Free energy of the three-state Potts ferromagnet on a two-dimensional net with coordination 6 and 7

The infinite net has sites A, B and C in each cell (x,y). The bonds are A–A(0,1), A–B, A–B(−1,0), A–C, A–C(0,−1), A–C(−1,−1), B–B(0,1), B–C, B–C(1,0), C–C(0,1) and their translates, where a bare letter means cell 0. Each site has one of the colours a, b, c, and δᵢⱼ is 1 for equal colours and 0 otherwise. The Boltzmann weight has a factor (3/2)^δᵢⱼ for each bond. Z sums these weights on a box of N sites with free boundaries. Bound p = lim (ln Z)/N, which is −βf per site.

Bounds are rounded outwards (lower ones down, upper ones up). Gaps and percentages come from the printed numbers.

The best product state found is uniform. By Gibbs–Bogoliubov, p is at least any state's entropy plus its mean log weight, here ln 3 + (10/9) ln(3/2), so p ≥ 1.5491.

Order the sites by y, then x, then letter, and write the weight as a product of one factor W per site, which depends on that site and on a few earlier ones, its shield. Summing over the last site turns its W into a number R(shield), and so on backwards, so each site multiplies Z by between min R and max R. Moving a positive factor from some sites in one W to their translates in another leaves p unchanged, and can make R more even. Each site is numbered 0, and its shield 1, 2, … is the first k of its list, but always includes those before the semicolon, with which it interacts.
A: B(−1,0), C(0,−1), A(0,−1), C(−1,−1); C(−1,0), B(0,−1), C(1,−1), A(1,−1), B(1,−1)
B: A, B(0,−1); C(1,−1), C(0,−1), A(1,−1), B(−1,0), C(−1,0), B(1,−1), C(2,−1)
C: B, A, B(−1,0), C(0,−1); C(−1,0), C(1,−1), A(1,−1), B(1,−1), C(−2,0)
Shield states are listed up to permuting the colours.

With nothing moved, only the sites that interact with site 0 matter.
A: W = (3/2)^(δ₀₁ + δ₀₂ + δ₀₃ + δ₀₄), so R(aaaa) = 81/16 + 2 = 113/16, R(aaab) = R(aaba) = R(abaa) = R(abbb) = 27/8 + 3/2 + 1 = 47/8, R(aabb) = R(abab) = R(abba) = 2×9/4 + 1 = 11/2, and otherwise R = 21/4.
B: W = (3/2)^(δ₀₁ + δ₀₂), so R(aa) = 9/4 + 2 = 17/4, R(ab) = 2×3/2 + 1 = 4.
C: W = (3/2)^(δ₀₁ + δ₀₂ + δ₀₃ + δ₀₄), so R(aaaa) = 81/16 + 2 = 113/16, R(aaab) = R(aaba) = R(abaa) = R(abbb) = 27/8 + 3/2 + 1 = 47/8, R(aabb) = R(abab) = R(abba) = 2×9/4 + 1 = 11/2, and otherwise R = 21/4.
Hence 21/4 × 4 × 21/4 ≤ e^(3p) ≤ 113/16 × 17/4 × 113/16, and 1.567 ≤ p ≤ 1.786.

At k = 3, move factors from 1,2 of A to 0,3 of B; 2,3 of A to 0,2 of C; 2,3 of C to 0,1 of A; 2,4 of C to 0,2 of A; 1,2 of C to 0,1 of B and 3,4 of C to 0,3 of B.
A: W = (3/2)^(δ₀₁ + δ₀₂ + δ₀₃ + δ₀₄) · (7/8)^δ₁₂ · (8/9)^δ₂₃ · (12/11)^(δ₀₁ + δ₀₂), so R(aaaa) = 6.242, R(aaab) = 5.068, R(aaba) = 5.702, R(aabb) = 5.187, R(aabc) = 2.3430 + 2×1.3125 = 4.968, R(abaa) = 3.682 + 1.636 + 1 = 6.318, R(abab) = 5.909, R(abac) = R(abca) = R(abcb) = 5.591, R(abba) = 5.253, R(abbb) = 5.616, R(abbc) = 4.970, R(abcc) = 5.523.
B: W = (3/2)^(δ₀₁ + δ₀₂) · (8/7)^δ₀₃ · (12/11)^δ₀₁ · (18/17)^δ₀₃, so R(aaa) = 2.970 + 2 = 4.970, R(aab) = 2.455 + 1.210 + 1 = 4.665, R(aba) = 1.980 + 1.500 + 1 = 4.480, R(abb) = 1.636 + 1.815 + 1 = 4.451, R(abc) = 1.636 + 1.500 + 1.210 = 4.346.
C: W = (3/2)^(δ₀₁ + δ₀₂ + δ₀₃ + δ₀₄) · (9/8)^δ₀₂ · (11/12)^(δ₁₂ + δ₂₃ + δ₂₄) · (17/18)^δ₃₄, so R(aaaa) = 5.598, R(aaab) = R(aaba) = 5.291, R(aabb) = 5.005, R(aabc) = R(abbc) = R(abcb) = 5.070, R(abaa) = 3.188 + 1.594 + 0.944 = 5.726, R(abab) = R(abba) = 5.299, R(abac) = R(abca) = 5.438, R(abbb) = 1.190 + 3.013 + 0.794 = 4.997, R(abcc) = 5.135.
Hence, rounding outwards, 4.967 × 4.346 × 4.997 ≤ e^(3p) ≤ 6.319 × 4.971 × 5.726, and 1.560 ≤ p ≤ 1.731.

Next, arbitrary moved factors are optimized for each side separately, the lower one by a local search. The upper bound is then the Markov entropy decomposition, which replaces the entropy per site by that of a site given its shield. Gaps are relative to Δ = p − 1.5491, the gain over uniformly random states, which is 0.0806 at the midpoint of the best bounds.
k | shield states | p ≥ | p ≤ | gap/Δ | time
2 | 30 | 1.568 | 1.730 | 201% | 0.1 s
3 | 33 | 1.574 | 1.700 | 156% | 0.1 s
4 | 42 | 1.583 | 1.692 | 135% | 0.1 s
5 | 123 | 1.602 | 1.666 | 79% | 0.1 s
6 | 366 | 1.615 | 1.647 | 40% | 0.3 s
7 | 1,095 | 1.621 | 1.641 | 25% | 0.9 s
8 | 3,282 | 1.624 | 1.636 | 15% | 9 s
9 | 9,843 | 1.6262 | 1.6332 | 8.7% | 42 s

Adding B(0,−1) for A, B(−1,0) for B and C(1,−1) for C at k = 6 divides the gap by 2.0, while adding C(0,−1) for B at k = 4 removes 13% of it. The Bethe approximation, 1.6124, lies 17% of Δ below the best lower bound. At k = 6, the upper bound is 1.786 with nothing moved, no better with one-site factors, 1.652 with pairs, 1.648 with triples and 1.647 with four-site factors, as with all factors.

The local distribution that attains the k = 9 upper bound has, uncertified, ⟨δᵢⱼ⟩ = 0.499, against 0.333 in the product state. With the weight (3/2)^(δᵢⱼ) changed to w^(δᵢⱼ), w = 15/11 gives p ≤ 1.4867 and w = 33/20 gives p ≤ 1.8113. As p is convex in ln w, with slope (10/3)⟨δᵢⱼ⟩, chords to p ≥ 1.6262 prove 0.43 ≤ ⟨δᵢⱼ⟩ ≤ 0.59, averaged over bonds. For the entropy s = p − (10/3)⟨δᵢⱼ⟩ ln(3/2) that means 0.82 ≤ s ≤ 1.06, out of ln 3 = 1.099.